Quantum bond vibrations in a C₂₀H₁₄ skeleton with one five-membered ring, one six-membered ring and two eight-membered rings

In a Su–Schrieffer–Heeger model without Coulomb terms, 20 π electrons in all, each of spin ½, move on 20 carbon atoms, bonded along 1–2–3–4–5–6–7–8–9–10–11–1, 2–20–19–18–4, 3–10, 5–17–16–15–14–13–12–6. The one-electron matrix h has −t on each of the 23 bonds, and each t is the coordinate of its own untruncated oscillator, with the potential (t − 1)²/κ and the quantum ω. In units of an unstrained bond's hopping, κ = 0.8 and ω = 0.1. Enclose the ground energy E, counted from the free oscillators' zero-point energy.

Bounds are rounded outwards (lower ones down, upper ones up), and both terms of a bond's energy are rounded so as to lower it. The tables' gaps come from the printed numbers.

At t = 1, det(x + h) = x²⁰ − 23x¹⁸ + 221x¹⁶ − 2x¹⁵ − 1159x¹⁴ + 30x¹³ + 3630x¹² − 178x¹¹ − 6963x¹⁰ + 536x⁹ + 8032x⁸ − 866x⁷ − 5204x⁶ + 720x⁵ + 1615x⁴ − 258x³ − 160x² + 20x + 1. The occupied Hückel levels are −2.497, −2.139, −1.801, −1.682, −1.488, −1.256, −1.183, −0.729, −0.485, −0.164, which give −26.848. A Lewis structure that doubles 1–11, 2–20, 3–4, 5–17, 6–12, 7–8, 9–10, 13–14, 15–16, 18–19, at t = 1.8, gives E ≤ −10·2.8 = −28.

At any geometry the electrons' energy is at least −tr|X|, with X = h − μ, and tr|X| ≤ tr(A + XA⁻¹X)/2 for every matrix A > 0. That is quadratic in the t's, so H lies above a set of softened harmonic oscillators. For μ = 0 and a diagonal A, each atom adds −A/2. A bond gains −ct², with c the mean of 1/A on its two atoms, and its ground energy is −c/(1 − κc) + (ω/2)(√(1 − κc) − 1).
A = 2.3, as in McClelland's bound, gives E ≥ −20·1.15 − 23(0.6667 + 0.0097) = −38.5572. Better, take A = 2.2 on the 14 atoms with two bonds and 2.6 on the six atoms with three bonds:
ten bonds of type 2–2: c = 5/11, 1 − κc = 7/11, energy −0.7143 − 0.0102
eight bonds of type 2–3: c = 60/143, 1 − κc = 95/143, energy −0.6316 − 0.0093
five bonds of type 3–3: c = 5/13, 1 − κc = 9/13, energy −0.5556 − 0.0084
So E ≥ −(14·2.2 + 6·2.6)/2 − 10·0.7245 − 8·0.6409 − 5·0.564 = −38.3922.

From above, relaxing the bonds to t = 1 + κp, with p the bond order, moves the levels to −3.58, −3.09, −2.71, −2.47, −2.24, −1.88, −1.73, −1.15, −0.75, −0.42, at an elastic cost of 6.699. From the unrounded levels, that determinant gives E ≤ −33.372, and mixing in states with one phonon and one electron–hole pair gives E ≤ −33.461 (30 ms). The unrounded levels' HOMO–LUMO gap goes from 0.203 to 0.677. The tables give upper minus lower bound relative to the upper bound's gain over Hückel, here 6.613. The choice A = |X|, with μ at the Fermi level, makes the inequality exact at one geometry. At the relaxed one its diagonal is 1.91, 2.27, 2.18, 2.25, 2.15, 2.20, 1.88, 1.96, 1.87, 2.19, 1.95, 1.81, 1.94, 1.89, 1.92, 1.92, 1.87, 1.95, 2.03, 1.94. The first two rows are worked above, and the last bound is a separate certificate with a full matrix A.
A | E ≥ | gap
a number | −38.5572 | 77%
by number of bonds | −38.3922 | 75%
|X| with every t ≈ 1.46 | no bound: the oscillators are unstable | undefined
|X| at the relaxed geometry | no bound: the oscillators are unstable | undefined
optimized (70 ms) | −33.878 | 6.3%

The optimized A leaves frequencies of 0.14 to 0.83 times ω. Against the determinant it loses 0.506, 11% of that in the potential's minimum and 89% in zero-point energy, while the phonon admixture gains 0.089. Uncertified:
bonds | Hückel p | relaxed t | mean t in the lower bound
1–2 | 0.50 | 1.32 | 1.34
1–11 | 0.74 | 1.66 | 1.63
2–3 | 0.51 | 1.44 | 1.44
2–20 | 0.60 | 1.50 | 1.48
3–4 | 0.50 | 1.44 | 1.42
3–10 | 0.51 | 1.35 | 1.35
4–5 | 0.49 | 1.33 | 1.34
4–18 | 0.59 | 1.49 | 1.48
5–6 | 0.31 | 1.17 | 1.27
5–17 | 0.68 | 1.65 | 1.53
6–7 | 0.64 | 1.42 | 1.47
6–12 | 0.60 | 1.60 | 1.45
7–8 | 0.59 | 1.58 | 1.51
8–9 | 0.70 | 1.46 | 1.50
9–10 | 0.53 | 1.54 | 1.48
10–11 | 0.52 | 1.34 | 1.38
12–13 | 0.60 | 1.35 | 1.50
13–14 | 0.66 | 1.65 | 1.50
14–15 | 0.57 | 1.32 | 1.47
15–16 | 0.69 | 1.67 | 1.52
16–17 | 0.55 | 1.32 | 1.45
18–19 | 0.67 | 1.54 | 1.53
19–20 | 0.66 | 1.52 | 1.53

one change | range of relaxed t | E ≥, relaxed A | E ≥, optimized A | E ≤ | gap
ω = 0.03 | as above | unstable | −33.553 | −33.400 | 2.3%
ω = 0.3 | as above | unstable | −34.702 | −33.608 | 16%
ω = 0.5 | as above | unstable | −35.426 | −33.729 | 25%
ω = 1 | as above | unstable | −37.026 | −33.968 | 43%
κ = 0.1 | 1.03 to 1.08 | −27.749 | −27.744 | −27.669 | 9.1%
κ = 0.2 | 1.06 to 1.15 | −28.643 | −28.629 | −28.491 | 8.4%
κ = 0.3 | 1.08 to 1.23 | −29.532 | −29.507 | −29.313 | 7.9%
κ = 1.2 | 1.26 to 2.07 | unstable | −37.418 | −36.889 | 5.3%
κ = 1.5 | 1.31 to 2.37 | unstable | −40.114 | −39.527 | 4.6%